Ground-state bootstrap of two coupled Kerr oscillators with two-photon driving

Bosonic modes a and b have, with no cut-off on the number of quanta,
  H = a†²a² − 3a†a − 0.5(a†² + a²) + b†²b² − 3b†b − 0.5(b†² + b²) + 0.5(a†b + b†a).
Bound its lowest eigenvalue E₀ on both sides.

Bounds, including derived ones, are rounded outwards (lower ones down, upper ones up). Widths and growth factors come from the printed numbers, and keep two significant digits.

Means are taken in a ground state, averaged over (a, b) → (−a, −b), (a, b) → (b, a) and complex conjugation, so they are real. The equations of motion are
  [a, H] = 2a†a² − a† − 3a + 0.5b
  [b, H] = 2b†b² + 0.5a − b† − 3b
Stationarity, ⟨[O, H]⟩ = 0, gives
  O = a²: 4⟨a†a³⟩ − 4⟨a²⟩ − 2⟨a†a⟩ + ⟨ab⟩ − 1 = 0
  O = ab: 2⟨a†a²b⟩ + 2⟨b†ab²⟩ + 0.5⟨a²⟩ − 6⟨ab⟩ − 2⟨b†a⟩ + 0.5⟨b²⟩ = 0
  O = b²: 4⟨b†b³⟩ + ⟨ab⟩ − 4⟨b²⟩ − 2⟨b†b⟩ − 1 = 0
No operator lowers the ground energy, so ⟨O†[H, O]⟩ ≥ 0:
  O = a: −2⟨a†²a²⟩ + ⟨a²⟩ + 3⟨a†a⟩ − 0.5⟨b†a⟩ ≥ 0
  O = a†: 2⟨a†²a²⟩ − ⟨a²⟩ + ⟨a†a⟩ + 0.5⟨b†a⟩ − 3 ≥ 0
  O = a†a: 2⟨a²⟩ − 0.5⟨b†a⟩ ≥ 0
  O = a†b: 2⟨a†²b†a²b⟩ − 2⟨a†b†²ab²⟩ − 0.5⟨a†b†a²⟩ − ⟨b†a²b⟩ + ⟨a†ab²⟩ + 4⟨a†b†ab⟩ + 0.5⟨b†²ab⟩ − 2⟨b†²b²⟩ − 0.5⟨b†a⟩ + ⟨b²⟩ ≥ 0

For a short certificate, H equals −12.4 + v†Gv, where the positive pivots of G's Gaussian elimination show that it is a sum of squares:
  v = (b², a², b†b, b†a, a†b, a†a, a†², 1), G = [0.174, 0.0685, 0, 0, 0, 0, 0, −0.5; 0.0685, 0.0829, 0.0481, 0, −0.0031, 0.0877, 0, −0.652; 0, 0.0481, 0.826, 0.222, −0.222, −0.093, −0.0481, −1.96025; 0, 0, 0.222, 0.0915, −0.0685, −0.159, 0.0031, −0.137; 0, −0.0031, −0.222, −0.0685, 0.0945, 0.159, 0, 0.256; 0, 0.0877, −0.093, −0.159, 0.159, 0.9, −0.0877, −2.02995; 0, 0, −0.0481, 0.0031, 0, −0.0877, 0.0171, 0.3274; −0.5, −0.652, −1.96025, −0.137, 0.256, −2.02995, 0.3274, 12.3658], pivots ≈ 0.17, 0.056, 0.78, 0.029, 0.032, 0.027, 5.3×10⁻⁴, 0.070
So E₀ ≥ −12.4.

By themselves, squares O†O with O above degree 2 add nothing, since their leading terms can't cancel. They count in the rows that impose both ⟨O†O⟩ ≥ 0 and ⟨O†[H, O]⟩ ≥ 0. The table has the least and greatest ⟨H⟩ that the constraints allow, for all O up to a degree, from exactly checked semidefinite duals. The width between them is relative to 1.41, the best upper bound's gain over the best coherent state, whose energy is about −10.125.

constraints | free moments | lower | upper | width | seconds
squares only | 15 | −11.76 | none | — | 0.04
both, degree 2 | 21 | −11.73 | −2.87 | 6.3 | 0.1
both, degree 3 | 44 | −11.593 | −7.76 | 2.7 | 0.3
both, degree 4 | 78 | −11.53891 | −10.46 | 0.77 | 1
both, degree 5 | 125 | −11.53825181 | −11.5297 | 0.0061 | 11

A trial state with 30 oscillator states a mode gives E₀ ≤ −11.53825180. With constraints left out at degree 4, each bound's distance from the opposite end of the best interval, [−11.53825181, −11.53825180], grows by the factor in brackets:

restriction | lower | upper
O above degree 2 only annihilates | −11.65 (×170) | −3.93 (×7.1)
O above degree 2 has at most one creation operator | −11.578 (×60) | −6.75 (×4.4)
no O above degree 2 mixes modes | −11.573 (×53) | −7.77 (×3.5)
⟨O†[H, O]⟩ ≥ 0 only to degree 3, stationarity kept | −11.53893 (×1.0) | −8.27 (×3.0)
⟨O†O⟩ only to degree 3 | −11.568 (×45) | −8.85 (×2.5)

With ⟨H⟩ at most the trial state's energy, the constraints bound other means, beside uncertified values.

mean of | certified at degree 4 | an optimum with squares only
a†a | [2.5068, 2.5118] | 2.53
a†²a² | [4.839, 4.862] | 4.77
a†² + a² | [3.838, 3.850] | 3.84
a†b + b†a | [−4.689, −4.673] | −4.59
a†b† + ab | [−4.470, −4.451] | −4.37
a†b†ab | [6.177, 6.200] | 6.23

The best coherent state, rounded to a = −1.5 and b = 1.5, gives E₀ ≤ −10.125. The ratio ⟨a†²a²⟩/⟨a†a⟩² is in [0.7669, 0.7738], so the number distribution is narrower than Poisson's. The covariance of a†a and b†b is negative, in [−0.133, −0.084].